Freezing one spin at a time: a lower bound for an acyclic C₁₄H₁₆ dianion in the Hubbard model

The neutral parent is C₁₄H₁₆, with the SMILES [CH2]C=CC(C=CC(=C)C([CH2])=C)=CC=C. Its 14 carbons, numbered in that order, have one π orbital each, and the 13 bonds are 1–2–…–8, 9–10, 12–13–14, 4–12, 7–9 and 9–11. The Hamiltonian is H = −t Σ hᵢⱼ + U Σ nᵢ↑nᵢ↓, where hᵢⱼ = Σσ (c†ᵢσ cⱼσ + h.c.) hops along a bond. Here t = 1 and U = 6, so energies are in units of t.

We bound E₀, the lowest energy of this finite lattice model with 16 π electrons, from below using only 14×14 matrices.

Bounds are rounded outwards (lower ones down, upper ones up), unless marked “about”. Gaps and percentages come from the printed numbers.

The Hückel levels are ±2.152, ±1.945, ±1.414, ±1.268, ±0.896, ±0.421 and 0 (twice), so 16 free electrons close a shell below a gap of 0.421. Minimizing the one-body part and the interaction separately gives about −4.19. From above, the best determinant found, which breaks spin symmetry with |n↑ − n↓| up to 0.94, gives 5.930 and a matrix-product state of bond dimension 200 gives E₀ ≤ 3.971, a correlation energy of 1.959.

Every multiplet has a state with eight electrons of each spin. Write H = H↑ + H↓, where H↑ has the up spins' one-body terms and half of the interaction. The down electrons don't move in H↑ (a Falicov–Kimball model), so its minimum is found by freezing them on eight atoms, raising those by 3, and filling the lowest eight levels. H↓ has the same minimum. There are 3,003 patterns, in 1,225 symmetry classes, and all were bounded in interval arithmetic in 0.1 s. These are the lowest eight and the highest two. A bond is cut if just one of its ends holds a frozen electron.

frozen on | equivalent patterns | bonds cut | moving electrons there | energy ≥
{2, 4, 5, 6, 7, 8, 9, 13} | 1 | 8 | 2.46 | 0.9865
{2, 3, 4, 6, 7, 8, 9, 13} | 2 | 8 | 2.45 | 1.0077
{2, 3, 4, 5, 6, 7, 9, 13} | 2 | 7 | 2.43 | 1.0889
{2, 4, 5, 6, 7, 9, 10, 13} | 2 | 8 | 2.44 | 1.1113
{1, 2, 4, 6, 7, 8, 9, 13} | 2 | 9 | 2.49 | 1.1274
{2, 3, 4, 5, 6, 8, 9, 13} | 2 | 9 | 2.49 | 1.1318
{2, 3, 4, 6, 8, 9, 12, 13} | 1 | 9 | 2.48 | 1.1667
{1, 3, 4, 5, 6, 7, 9, 13} | 2 | 8 | 2.45 | 1.1701
{1, 3, 6, 8, 10, 11, 12, 14} | 1 | 11 | 2.77 | 2.8820
{1, 3, 5, 8, 10, 11, 12, 14} | 1 | 11 | 2.77 | 2.9022

With {2, 4, 5, 6, 7, 8, 9, 13} frozen, the filled levels are −0.907, −0.610, −0.562, −0.194, 0 (twice), 1.223 and 2.036, and the next is 3.085. Before rounding, the filled levels add up to the table's first energy, so E₀ ≥ 2×0.9865 = 1.9730. That closes 76% of the distance from −4.19 to the upper bound and leaves 102% of the correlation energy.

Nothing yet makes the frozen and the moving electrons share one density, as the two spins do at Sᶻ = 0 in any multiplet. Adding Σ wᵢ(nᵢ↑ − nᵢ↓) to H↑ and subtracting it from H↓ leaves H unchanged, and keeps the halves mirror images. A moving electron now pays wᵢ and a frozen one −wᵢ. The table gives mean densities per spin and atom for the pattern above, each rounded on its own, and tuned values of w, with w₁ = 0.

equivalent atoms | frozen | moving | trial state | w
1, 14 | 0 | 0.93 | 0.54 | 0
2, 13 | 1 | 0.14 | 0.56 | −0.12
3, 12 | 0 | 0.89 | 0.61 | −0.09
4 | 1 | 0.28 | 0.60 | −0.18
5 | 1 | 0.53 | 0.58 | −0.09
6 | 1 | 0.35 | 0.58 | −0.09
7 | 1 | 0.52 | 0.63 | −0.18
8 | 1 | 0.28 | 0.57 | 0.02
9 | 1 | 0.22 | 0.57 | −0.2
10, 11 | 0 | 0.94 | 0.53 | 0.02

lowest patterns now | bonds cut | filled levels' sum ≥ | Σw over the pattern | energy ≥
{1, 4, 5, 6, 7, 8, 10, 14} | 6 | 0.9853 | −0.5 | 1.4853
{1, 2, 4, 6, 7, 8, 10, 14} | 8 | 0.9571 | −0.53 | 1.4871
{1, 2, 3, 5, 6, 7, 10, 13} | 7 | 0.8190 | −0.67 | 1.4890
{1, 2, 3, 6, 7, 8, 10, 12} | 6 | 0.9593 | −0.53 | 1.4893
{1, 2, 3, 6, 9, 12, 13, 14} | 7 | 0.7825 | −0.71 | 1.4925
{1, 2, 4, 7, 9, 10, 11, 14} | 7 | 0.8545 | −0.64 | 1.4945

So E₀ ≥ 2×1.4853 = 2.9706, and the gap shrinks by 50%, to 51% of the correlation energy. For other U and electron numbers N the same steps give:

U | N | a lowest pattern at w = 0 | bonds cut | E₀ ≥ | with tuned w | E₀ ≤ (determinant)
−4 | 16 | {1, 3, 5, 7, 10, 11, 12, 14} | 13 | −40.669 | −40.150 | −38.039
0.5 | 16 | {2, 4, 5, 6, 7, 8, 9, 13} | 8 | −14.250 | −13.953 | −13.852
2 | 16 | {2, 4, 5, 6, 7, 8, 9, 13} | 8 | −9.056 | −8.260 | −7.012
4 | 16 | {2, 4, 5, 6, 7, 8, 9, 13} | 8 | −3.188 | −2.211 | 0.350
8 | 16 | {2, 4, 5, 6, 7, 8, 9, 13} | 8 | 6.735 | 7.649 | 10.743
16 | 16 | {3, 4, 5, 6, 7, 8, 9, 12} | 4 | 23.939 | 24.649 | 27.643
6 | 14 | {2, 4, 6, 8, 10, 11, 13} | 12 | −6.568 | −6.568 | −4.194
6 | 18 | {2, 3, 4, 5, 6, 7, 9, 12, 13} | 5 | 11.906 | 13.292 | 16.454